The one-dimensional exponential model of [He–He–He–H]³⁺

Four electrons on a continuous line repel by w(r) = exp(−r/2), in atomic units. Fixed nuclei of charges 2, 2, 2 and 1 at x = −6, −2, 2 and 6 attract each with v(x) = −2 exp(−|x + 6|/2) − 2 exp(−|x + 2|/2) − 2 exp(−|x − 2|/2) − exp(−|x − 6|/2). E is the lowest singlet, and E′ the lowest triplet. Nuclear repulsion is not included.

Bounds, including those on v, orbital energies and Onsager's cost, are rounded outwards (lower ones down, upper ones up). Gaps and the percentage recovered come from the printed numbers.

Cutting the line at ±13 with Neumann conditions can only lower E, and v ≥ −0.070 outside. With one, two, three or four electrons out there, their repulsion dropped and the rest bounded as below, the energy is at least −5.027 − 0.070 = −5.097, −3.581 − 2 × 0.070 = −3.721, −1.935 − 3 × 0.070 = −2.145 or −4 × 0.070 = −0.280. So a lower bound for |x| < 13 holds on the whole line, up to −5.097.

At the nuclei, v(−6) = −2 − 2 exp(−2) − 2 exp(−4) − exp(−6) = −2.310, v(−2) = −2 exp(−2) − 2 − 2 exp(−2) − exp(−4) = −2.560, v(2) = −2 exp(−4) − 2 exp(−2) − 2 − exp(−2) = −2.443 and v(6) = −2 exp(−6) − 2 exp(−4) − 2 exp(−2) − 1 = −1.312. Inside the cuts, orbitals 1 to 5 have energies of at least −1.935, −1.786, −1.661, −1.285, −1.069. Dropping w gives E ≥ −2 × 1.935 − 2 × 1.786 = −7.442.

Onsager: w is positive definite, so the four electrons with countercharges 0.9, 1, 1 and 0.1 at −6, −2, 2 and 6 have energy ≥ 0, self-terms included. In place of their repulsion, v becomes −1.1 exp(−|x + 6|/2) − exp(−|x + 2|/2) − exp(−|x − 2|/2) − 0.9 exp(−|x − 6|/2), at a cost of ½(4 + 0.9² + 1² + 1² + 0.1²)w(0) + 2w(4) + w(8) + 0.09w(12) ≤ 3.700. The new levels inside the cuts give E ≥ −2 × 0.968 − 2 × 0.886 − 3.700 = −7.408, recovering 2% of w's effect (about 1.39).

A preliminary trial state gives E ≤ −6.04. Bazley's inequality w ≥ P[P(w + c)⁻¹P]⁻¹P − c holds for any projection P and shift c > 0. If P keeps the orbital products with energy under the cutoff −6.04 + 6c, all others stay at or above −6.04, and a finite matrix gives the bound. Projected singly, the pairs in the orbitals (1,1,2,2), even or odd under exchange, would trade means for harmonic means:
pair | number | ⟨w⟩ | 1/⟨1/(w + 0.05)⟩ − 0.05
(1,1) even | 1 | 0.549 | 0.384
(1,2) odd | 3 | 0.256 − 0.084 ≈ 0.172 | 0.126
(1,2) even | 1 | 0.256 + 0.084 ≈ 0.340 | 0.195
(2,2) even | 1 | 0.521 | 0.258
First order is about −7.442 + 0.549 + 3 × 0.172 + 0.340 + 0.521 ≈ −5.516. The cutoff −5.74 keeps 72 singlets and gives −6.074. The best trial state's main configurations in the first eight orbitals have these uncertified weights.
orbitals | energy | in that matrix's lowest state | in the best trial state
(1,1,2,3) | −2 × 1.935 − 1.786 − 1.661 = −7.317 | 0.4016 | 0.4090
(1,2,2,3) | −1.935 − 2 × 1.786 − 1.661 = −7.168 | 0.2756 | 0.2636
(1,1,2,2) | −2 × 1.935 − 2 × 1.786 = −7.442 | 0.1831 | 0.1798
(1,1,2,4) | −2 × 1.935 − 1.786 − 1.285 = −6.941 | 0.0370 | 0.0351
(1,1,3,5) | −2 × 1.935 − 1.661 − 1.069 = −6.600 | 0.0128 | 0.0142
(1,2,3,5) | −1.935 − 1.786 − 1.661 − 1.069 = −6.451 | 0.0132 | 0.0137
(1,1,3,4) | −2 × 1.935 − 1.661 − 1.285 = −6.816 | 0.0112 | 0.0112
all others | – | 0.0655 | 0.0734

Rayleigh–Ritz with walls at ±13 gives upper bounds, and gaps are relative to w's effect, 1.39.
c | cutoff | Neumann states | lower | upper | gap | time
0.05 | −5.74 | 72 | −6.074 | −6.043 | 2.2% | 0.096 s
0.15 | −5.14 | 192 | −6.061 | −6.048 | 0.94% | 0.16 s
0.3 | −4.24 | 583 | −6.0552 | −6.0505 | 0.34% | 0.49 s
At the fixed cutoff −5.14, c = 0.0075 gives −6.0665, c = 0.075 gives −6.0622, c = 0.15 gives −6.0601 and c = 0.165 gives only the omitted states' −5.14 − 6 × 0.165 = −6.13. Altogether −6.0552 ≤ E ≤ −6.0505.

The same method encloses the other state.
state | bound without w (inside the cuts) | main orbitals and weight | lower | upper | minus E
lowest triplet | −7.317 | (1,1,2,3), 62% | −6.0362 | −6.0314 | [0.0143, 0.0238]

Moving the four nuclei gives:
spacings | nuclear repulsion | that plus E | E′ − E (≥ 0 by Lieb–Mattis)
3, 3, 3 | 10w(3) + 6w(6) + 2w(9) = 2.5522 | [−4.5881, −4.5829] | [0.0911, 0.1013]
3.5, 3.5, 3.5 | 10w(3.5) + 6w(7) + 2w(10.5) = 1.9294 | [−4.5923, −4.5875] | [0.0419, 0.0515]
4, 4, 4 | 10w(4) + 6w(8) + 2w(12) = 1.468204 | [−4.5870, −4.5822] | [0.0143, 0.0238]
4.5, 4.5, 4.5 | 10w(4.5) + 6w(9) + 2w(13.5) = 1.1230 | [−4.5852, −4.5766] | [0, 0.0156]
5.5, 5.5, 5.5 | 10w(5.5) + 6w(11) + 2w(16.5) = 0.6643 | [−4.582, −4.571] | [0, 0.012]